Delsarte–Yudin bounds for 113 pure states on ℂP⁶ with the Riesz repulsion 1/r⁵

N = 113 pure states of a system with 7 levels act as classical particles. Unit vectors x and y have the distance r = √(1 − |⟨x,y⟩|²). The energy E sums 1/r⁵ over all 6328 pairs, and E₀ is its minimum.

Bounds are rounded outwards (lower ones down, upper ones up). Gaps come from the printed bounds.

With t = |⟨x,y⟩|², a pair has f(t) = 1/(1 − t)^(5/2). The zonal polynomials of ℂP⁶ are P₁ = (7t − 1)/6, P₂ = (36t² − 16t + 1)/21, P₃ = (165t³ − 135t² + 27t − 1)/56, P₄ = (715t⁴ − 880t³ + 330t² − 40t + 1)/126, … By the addition theorem, each structure factor S_k = 1 + (2/113) Σ_pairs P_k(t) is a sum of squares. For h = Σ c_k P_k,
E = 6384.5 c₀ − 56.5 h(1) + Σ_pairs (f − h) + 56.5 Σ_(k≥1) c_k S_k,
so E₀ ≥ 6384.5 c₀ − 56.5 h(1) if h ≤ f and c₁, c₂, … ≥ 0.

Where should h touch f? The uniform moments are ⟨t^j⟩ = 1/7, 1/28, 1/84, … If S₁ to S_m vanished, a particle's 112 partners would have Σ t^j = 113⟨t^j⟩ − 1 = 106/7, 85/28, 29/84, … up to j = m. Rule m, the Gauss or Radau quadrature for these sums, puts w partners at each root t of a polynomial. As f's derivatives are nonnegative, its Hermite interpolant there is an h ≤ f. Each has c_k ≥ 0, and proves E₀ ≥ 56.5 Σ w f. The last column is the rule's own 1 + Σ w P_(m+1)(t), which no real configuration can make negative. All entries are calculated from the unrounded t and w.
m | polynomial | t (w) | f(t) | lower bound | S_(m+1)
1 | 392t − 53 | 0.135 (112) | 1.438 | 9098 | −1.7
2 | t(424t − 85) | 0 (36.46), 0.200 (75.54) | 1.000, 1.750 | 9526.7 | 0.78
At m = 3, 2304t² + 152t − 83 has a root outside (0, 1). Rule 2 has S₄ = 1.5, S₅ = 0.69, S₆ = 1.1, S₇ = 0.97, S₈ = 1.0, and nothing negative up to k = 14, so by duality those degrees add nothing.

For an explicit h of degree 2, round the nodes to 0, 0.2, 0.2 (doubled where h is tangent). Calculated unrounded and shown to 5 decimals, f's divided differences are
order 0: 1, 1.74693, 1.74693
order 1: 3.73464, 5.45915
order 2: 8.62255
h = 1 + 3.73464t + 8.62255t(t − 0.2)
= 1 + 2.01013t + 8.62255t²
= 1.59511 + 5.00775 P₁ + 5.02982 P₂.
Here f − h = t(t − 0.2)² f⁽³⁾(ξ)/6 ≥ 0, h(1) = 11.63268 and E₀ ≥ 9526.

The best of 171 numerical descents has, numerically, 113 inequivalent sites, with t from 2×10⁻⁵ to 0.324. Its verified energy gives 9526.7 ≤ E₀ ≤ 9581.2. Random positions average 10848, so the correlation energy (the amount that the upper bound saves) is 1267. Relative to the correlation energy, the gap is 38% at degree 1 and 4.3% at 2.

Of the remaining gap of 54.5, Σ (f − h) supplies 95.6% (all shares are uncertified, and from unrounded values). Here the trial's pairs are assigned to the relaxed optimum's nearest shell in t:
r | partners, relaxed | partners, trial | share of gap
0.894 | 75.5 | 66.11 | 51.8%
1.000 | 36.5 | 45.89 | 43.8%
The S_k supply 4.4%. Forbidding P_k at degree 2 adds the last column to the relative gap. A 0 means zero within the solvers' tolerance.
k | c_k | relaxed S_k | trial S_k | share of gap | loss
1 | 5.01 | 0 | 0.00015 | 0.1% | 252%
2 | 5.04 | 0 | 0.0082 | 4.3% | 34%

No slack term can exceed the gap, so a ground state has every r ≥ 0.43 (by interval bounds on the last f − h; the trial's least is 0.822) and S₁ ≤ 54.5/(56.5c₁) ≤ 0.20.